Do 6fπ and 6hπ cross in Li²⁺ beside an antiproton?

An electron in ℝ³ has H = −½Δ − 3/r_A + 1/r_B in atomic units, with A and B fixed R apart. In ξ = (r_A+r_B)/R and η = (r_B−r_A)/R, the level 6fπ has axial angular momentum m = 1, 2 nodes in ξ and 2 nodes in η, and 6hπ has m = 1, no node in ξ and 4 nodes in η (the names are those of the united atom). Are their energies E(R) ever equal?

Bounds are rounded outwards (lower ones down, upper ones up). The column "apart by at least" and the percentage come from the printed bounds.

6fπ starts from charge 2's 6f as −1/18 + 0.0002646R². At large R, 6fπ becomes A's n = 6 parabolic state with n₁ = 2, n₂ = 2, at −1/8. There it is about −1/8 + 1/R.
6hπ starts from charge 2's 6h as −1/18 + (7.770×10⁻⁵)R². At large R, 6hπ becomes A's n = 6 parabolic state with n₁ = 0, n₂ = 4, at −1/8. There it is about −1/8 + 1/R + 12/R².
These series put 6hπ lower at small R and 6fπ lower at large R.

With E = −2p²/R², 2r_Ar_B(H−E) is the sum of X = −∂(ξ²−1)∂ + 1/(ξ²−1) + p²(ξ²−1) − 2Rξ on ξ > 1 and Y = −∂(1−η²)∂ + 1/(1−η²) + p²(1−η²) − 4Rη on |η| < 1. 6hπ pairs X's lowest eigenvalue α with Y's fifth β, and 6fπ the third with the third. As α + β grows with p and vanishes at the level, a level is above a trial energy exactly when its α + β > 0 there. On Laguerre and Legendre series, X and Y are diagonal plus a sum of squares. Dropping the squares beyond a cut gives exact floors under α and β, and zeroing the coefficients beyond it gives ceilings.
At R = 3.5 and p = 0.576, 6hπ has α ≤ −31.19 and β ≤ 30.93, so α + β ≤ −0.26; 6fπ has α ≥ −13.1 and β ≥ 13.2, so α + β ≥ 0.1. So 6hπ < −2(0.576/3.5)² < 6fπ.
At R = 5 and p = 0.822, 6hπ has α ≥ −31.64 and β ≥ 31.88, so α + β ≥ 0.24; 6fπ has α ≤ −13.6 and β ≤ 13.5, so α + β ≤ −0.1. So 6fπ < −2(0.822/5)² < 6hπ.
Hence they cross between 3.5 and 5. At 5, cuts at N Laguerre and L Legendre terms give:
N | L | 6fπ | 6hπ | apart by at least | time
4 | 6 | [−0.0734, −0.0486] | [−0.0587, −0.0512] | overlap | 10 ms
5 | 8 | [−0.0655, −0.0543] | [−0.0538, −0.0536] | 0.0005 | 10 ms
6 | 8 | [−0.0601, −0.0545] | [−0.0538, −0.0536] | 0.0007 | 10 ms
7 | 8 | [−0.0557, −0.0545] | [−0.0538, −0.0536] | 0.0007 | 10 ms
8 | 8 | [−0.05453, −0.05452] | [−0.05379, −0.05365] | 0.00073 | 10 ms
8 | 10 | [−0.054526, −0.054525] | [−0.053665, −0.053664] | 0.00086 | 10 ms

Bisecting [3.5, 5], with cuts that enclose each level to 1/30 of their difference before rounding:
R | 6hπ | 6fπ | lower | N, L (each the larger of the two levels')
4 | [−0.05434, −0.05432] | [−0.05391, −0.05388] | 6hπ | 9, 9
4.5 | [−0.054014, −0.054011] | [−0.054110, −0.054108] | 6fπ | 9, 9
4.2 | [−0.05421, −0.05420] | [−0.05396, −0.05395] | 6hπ | 9, 9
4.4 | [−0.054078, −0.054077] | [−0.054050, −0.054049] | 6hπ | 9, 10
4.45 | [−0.054046, −0.054045] | [−0.054079, −0.054077] | 6fπ | 9, 10
4.42 | [−0.0540649, −0.0540647] | [−0.0540605, −0.0540604] | 6hπ | 9, 10
4.44 | [−0.054052, −0.054051] | [−0.054073, −0.054072] | 6fπ | 9, 10
4.43 | [−0.0540583, −0.0540581] | [−0.0540663, −0.0540662] | 6fπ | 9, 10
A crossing lies in [4.42, 4.43], a range of 0.23%. The product RE falls as R grows, by the virial theorem, so the energy there is between 4.43×(−0.054059)/4.42 ≥ −0.05419 and 4.42×(−0.054064)/4.43 ≤ −0.05394, using long cuts for 6hπ's floor at 4.43 and its ceiling at 4.42.

There, uncertified, 6hπ has kinetic energy 0.0512, ⟨ξ⟩ = 7.67 and ⟨η⟩ = −0.14 in its eigenfunctions of X and Y, and 6fπ has 0.0566, 4.96 and 0.01, so the slopes differ by 0.0054/4.42 ≈ 0.0012. Both have m = 1, yet the non-crossing rule fails, because α is a further conserved quantity: about −31.5 for 6hπ and −13.4 for 6fπ.

Since RE falls, on a stretch [x, y] the difference 6hπ − 6fπ is at least (y × 6hπ's floor at y − x × 6fπ's ceiling at x)/y:
on [10.1, 12], (10.1×0.065 − 12×0.05)/12 ≥ 0.00470;
on [8.8, 10.1], (8.8×0.062 − 10.1×0.051)/10.1 ≥ 0.00301;
on [7.85, 8.8], (7.85×0.059 − 8.8×0.051)/8.8 ≥ 0.00163;
on [7.18, 7.85], (7.18×0.0582 − 7.85×0.0515)/7.85 ≥ 0.00173;
on [6.7, 7.18], (6.7×0.0572 − 7.18×0.052)/7.18 ≥ 0.00137;
on [6.33, 6.7], (6.33×0.0565 − 6.7×0.0524)/6.7 ≥ 0.000979;
on [6.05, 6.33], (6.05×0.0559 − 6.33×0.0527)/6.33 ≥ 0.000727;
on [5, 5.027], (5×0.05452 − 5.027×0.05365)/5.027 ≥ 0.000577.
With 8 more such stretches, not shown, that excludes a crossing from 5 to 12.